Bounds on the spin states of a linear trimer of face-sharing t₂g ions with three electrons

The cluster has nine orbitals and three electrons, with model parameters in eV:
- ions A and C: orbitals a, e and e′ at ε = 0, with e and e′ raised by 0.5; U = 2, J = 0.3
- ion B: orbitals a, e and e′ at ε = −0.5, with e and e′ raised by 0.5; U = 2, J = 0.3
Each atom has Σ εᵢnᵢ + U Σ nᵢ↑nᵢ↓, plus Kanamori's (U − 5J/2)nᵢnⱼ − 2J Sᵢ·Sⱼ + J(c†ᵢ↑c†ᵢ↓cⱼ↓cⱼ↑ + h.c.) for each pair of its orbitals. The hopping −t Σσ (c†ᵢσ cⱼσ + h.c.) has t = 1.4 for A(a)–B(a) and B(a)–C(a); t = −0.35 for A(e)–B(e), A(e′)–B(e′), B(e)–C(e) and B(e′)–C(e′).

E(S) is this finite model's lowest energy with total spin S, measured from −0.5 eV, the rounded minimum without hopping. Which spin is lowest, and how much of the Hilbert space does a proof need?

Bounds are rounded outwards (lower ones down, upper ones up, after a tiny safety margin that can shift even round values). Unless stated otherwise, differences and percentages come from the printed numbers.

Write n(s) for an atom with n electrons and spin s. The atomic multiplets used below are
- A and C: 0(0) at 0; 1(1/2) at 0 and 0.5; 2(1) at 1.6; 2(0) at 1.874 and 3.426
- B: 0(0) at 0; 1(1/2) at −0.5 and 0; 2(1) at 0.6; 2(0) at 0.874 and 2.426; 3(1/2) at 4.3

Sort the states of spin S into classes by the multiplet on each atom, merging classes that differ by a symmetry of the bond pattern. If a state's parts have lengths xₖ, then ⟨H⟩ ≥ Σ fₖxₖ² − 2Σ τₖₗxₖxₗ, where fₖ is class k's atomic energy and τₖₗ, for l < k, is the norm of the hopping between two classes. So this comparison matrix's lowest eigenvalue bounds E(S) from below. H also conserves the parity of the electron count in each of {A(a), B(a), C(a)}, {A(e), B(e), C(e)} and {A(e′), B(e′), C(e′)}, so each parity sector can have its own matrix, and E(S) is at least the least of their bounds. Numerically a lowest state lies in (odd, even, even) for S = 1/2 and (even, odd, even) for S = 3/2. There the matrix has 22 classes for S = 1/2 and nine classes for S = 3/2, of which the table lists the main ones.

class | A B C | f | τ to earlier rows, S = 1/2 | τ to earlier rows, S = 3/2 | x² at the bound, S = 1/2 | true weight
1 | 1(1/2) 1(1/2) 1(1/2) | 0 | – | no such state | 0.503 | 0.538
2 | 1(1/2) 1(1/2) 1(1/2) | 0.5 = 0.5 | no such state | – | – | –
3 | 1(1/2) 1(1/2) 1(1/2) | 0.5 − 0.5 + 0.5 = 0.5 | no such state | – | – | –
4 | 1(1/2) 1(1/2) 1(1/2) | 1 | – | no such state | 0.014 | 0.0001
5 | 1(1/2) 2(1) 0(0) | 1.1 | no such state | 1.98 to 2, 0.350 to 3 | – | –
6 | 1(1/2) 2(0) 0(0) | 1.374 | 2.32 to 1, 0.141 to 4 | no such state | 0.223 | 0.228
7 | 1(1/2) 2(1) 0(0) | 1.6 | 1.40 to 4 | no such state | 0.007 | 0.00002
8 | 2(1) 1(1/2) 0(0) | 1.6 | no such state | 0.350 to 5 | – | –
9 | 2(0) 1(1/2) 0(0) | 1.874 | 1.29 to 6, 0.122 to 7 | no such state | 0.062 | 0.063
10 | 2(1) 0(0) 1(1/2) | 2.1 | no such state | 0.495 to 2, 1.40 to 3, 1.40 to 8 | – | –
11 | 2(0) 0(0) 1(1/2) | 2.374 | 2.32 to 1, 0.141 to 4, 1.40 to 9 | no such state | 0.140 | 0.151
12 | 1(1/2) 2(0) 0(0) | 2.926 | 0.691 to 1, 0.474 to 4, 0.383 to 9 | no such state | 0.020 | 0.011
13 | 2(0) 0(0) 1(1/2) | 3.926 | 0.691 to 1, 0.474 to 4 | no such state | 0.008 | 0.007
14 | 0(0) 3(1/2) 0(0) | 4.8 | 0.565 to 6, 0.606 to 7, 1.90 to 12 | no such state | 0.006 | <10⁻⁵
the rest | … | … | … | … | 0.017 | 0.002

With their entries unrounded, the whole matrices' lowest eigenvalues are at least −2.999 and −1.462. Next, keep all states below a cut in f. Alone they give an upper bound. Keeping their coupling to the rest, whose own block is replaced by floors from its comparison matrix, gives a lower bound. For S = 1/2 the cuts keep 14, 168 and 234 of 240 states. The last row is a verified diagonalization, and the others took 0.6 s in all.

method | E(1/2) | E(3/2)
classes by charge alone | ≥ −3.742 | ≥ −2.852
classes by multiplet | ≥ −3.176 | ≥ −1.462
classes by multiplet and parity | ≥ −3.176 | ≥ −1.462
cut at 1 eV | [−3.176, 0.001] | [−1.462, 0.001]
cut at 3 eV | [−2.922, −2.867] | [−1.462, −1.461]
cut at 6 eV | [−2.919, −2.917] | [−1.462, −1.461]
all states | [−2.9181, −2.9180] | [−1.4614, −1.4613]

For S = 1/2 the multiplet bound in the sector shown misses the last row's upper end by 0.081 eV, or 2.8% of |E(1/2)|, which measures the gain from hopping. Making the true state's couplings between classes all negative accounts for 34% of the unrounded slack; that part is interference around loops of classes. The ground state is a doublet, and the quartet is 1456.6 to 1456.8 meV higher. Given its upper bound, the rows down to classes by charge alone already exclude the other spin shown.

With every hopping scaled, the bound by multiplet and parity and a numerical eigenvector give these brackets.

factor | E(1/2) | E(3/2) | width/|E(1/2)|
0.25 | [−0.3548, −0.3528] | [−0.00001, 0.00001] | 0.57%
0.5 | [−1.122, −1.106] | [−0.32129, −0.32128] | 1.4%
1.5 | [−5.509, −4.934] | [−2.65149, −2.65148] | 12%
2 | [−7.873, −7.120] | [−4.07289, −4.07288] | 11%